Two-sided bounds on the π ionization energies of 3-chloropyrrole

3-Chloropyrrole, C₄H₄ClN, is the planar ring NH–CH–C(Cl)–CH–CH, numbered 1 to 5 in that order, with Cl6 on C3. The ring atoms lie on a circle in the yz plane, with z pointing from its centre to N1 and numbers increasing from +z towards +y, and outside bonds are radial. It has N1–C2 = 1.37, C2–C3 = 1.39, C3–C4 = 1.42, C4–C5 = 1.39, C5–N1 = 1.37, C3–Cl6 = 1.73, N–H = 1.01 and C–H = 1.09 Å. Ĥ is the Coulomb Hamiltonian of 8 π electrons (44 more are frozen) in 6 orbitals: π₁² π₂² π₃² π₄² of Hartree–Fock (RHF) in cc-pVDZ, and the 2 virtual π combinations closest to the STO-3G space. Its rounded integrals define a finite-basis problem, not the continuum one. Energies are in eV, with totals counted from E(RHF) = −667.744 Eh. The Fock levels are π₁ −15.96 (42% on N1), π₂ −13.16 (75% on Cl6), π₃ −9.43 (39% on C4), π₄ −8.22 (37% on C2), π₅ 7.44 (33% on C2) and π₆ 9.45 (38% on C4). Percentages are uncertified weights of orbitals on atoms and, below, of vectors in excitations i → a of the RHF determinant (only the largest are listed).

ψ is the lowest of 105 ¹A′ states (in Cs). Bound the vertical ionization energies I₁ ≤ I₂ ≤ …, counted within each symmetry, to ²A″ states of C₄H₄ClN⁺ in the same orbitals, with trial spaces of up to n + 1 holes and n particles (1h, 2h1p, …) and sharp floors under higher levels. Bounds are rounded outwards. Widths are taken from the printed bounds; other table entries, intermediate steps and diagnostics use unrounded values.

As exceptions, the intervals for I + ε and comparisons between bounds come from the printed numbers. In the tables, the Ritz value θ₁ is an upper bound, and so is rounded up.

A converged Temple bound fixes ψ's energy at −1.2861. Counted from there, Ritz values θ_j are upper bounds on I_j. Let W be the Gram matrix of their residuals, with W₁₁ = σ₁². Let β_m be level m + 1, rounded down after an untimed diagonalization and proved by a Cholesky factorization, so that I_(m+1) ≥ β_m. If θ_m < β_m, the eigenvalues of the m×m matrix θ_j δ_jk − W_jk/√((β_m − θ_j)(β_m − θ_k)) are lower bounds on I₁ to I_m (Lehmann; Temple for m = 1).

²A″ has 210 states, beginning with 92% π₄ hole, 90% π₃ hole, 80% π₂ hole and 50% π₁ hole, and β₁ = 9.05, β₂ = 12.57 and β₃ = 13.73. The bare π₄ hole has θ = 8.220 + 1.286, and 31% of its variance is from 2h1p terms; its largest part is 13% π₁ π₄ → π₅. At 3h2p, θ₁ = 8.253, θ₂ = 9.105, W₁₁ = 1.594, W₂₂ = 2.044 and |W₁₂| = 0.01344. Temple gives I₁ ≥ 8.253 − 1.594/(9.05 − 8.253) ≈ 6.25. For m = 2 the diagonal is 8.253 − 1.594/4.317 = 7.88 and 9.105 − 2.044/3.465 = 8.52, and the coupling 0.01344/√(4.317×3.465) = 0.00348, so I₁ ≥ 7.88 and I₂ ≥ 8.51.
space | size | ms | θ₁ | σ₁ | I₁ ≥ (m = 1) | I₁ ≥ (m = 2) | I₁ ≥ (m = 3) | I₂ without β₁ | I₃ without β₂
1h | 4 | 1 | 9.51 | 4.97 | – | −6.27 | – | [1.52, 10.72] | ≤ 14.45
2h1p | 36 | 2 | 8.96 | 4.25 | −192 | 1.53 | – | [3.99, 10.01] | ≤ 13.79
3h2p | 120 | 3 | 8.26 | 1.26 | 6.25 | 7.88 | 7.95 | [8.60, 9.11] | [10.22, 12.65]
4h3p | 190 | 3 | 8.217 | 0.602 | 7.781 | 8.132 | 8.150 | [8.92, 9.07] | [11.65, 12.60]
At 2h1p, m = 2 is 27 times as tight as Temple.

The best bounds, including those from β, compare with Koopmans' theorem (ε is the Fock level, as rounded) as follows, for the distinct tabulated levels enclosed to within 2 eV:
state | largest part | I | width/I | Koopmans' −ε | I + ε
1 ²A″ | 92% π₄ hole | [8.150, 8.217] | 0.82% | 8.22 | [−0.070, −0.003]
2 ²A″ | 90% π₃ hole | [9.05, 9.07] | 0.22% | 9.43 | [−0.38, −0.36]
3 ²A″ | 80% π₂ hole | [12.57, 12.60] | 0.24% | 13.16 | [−0.59, −0.56]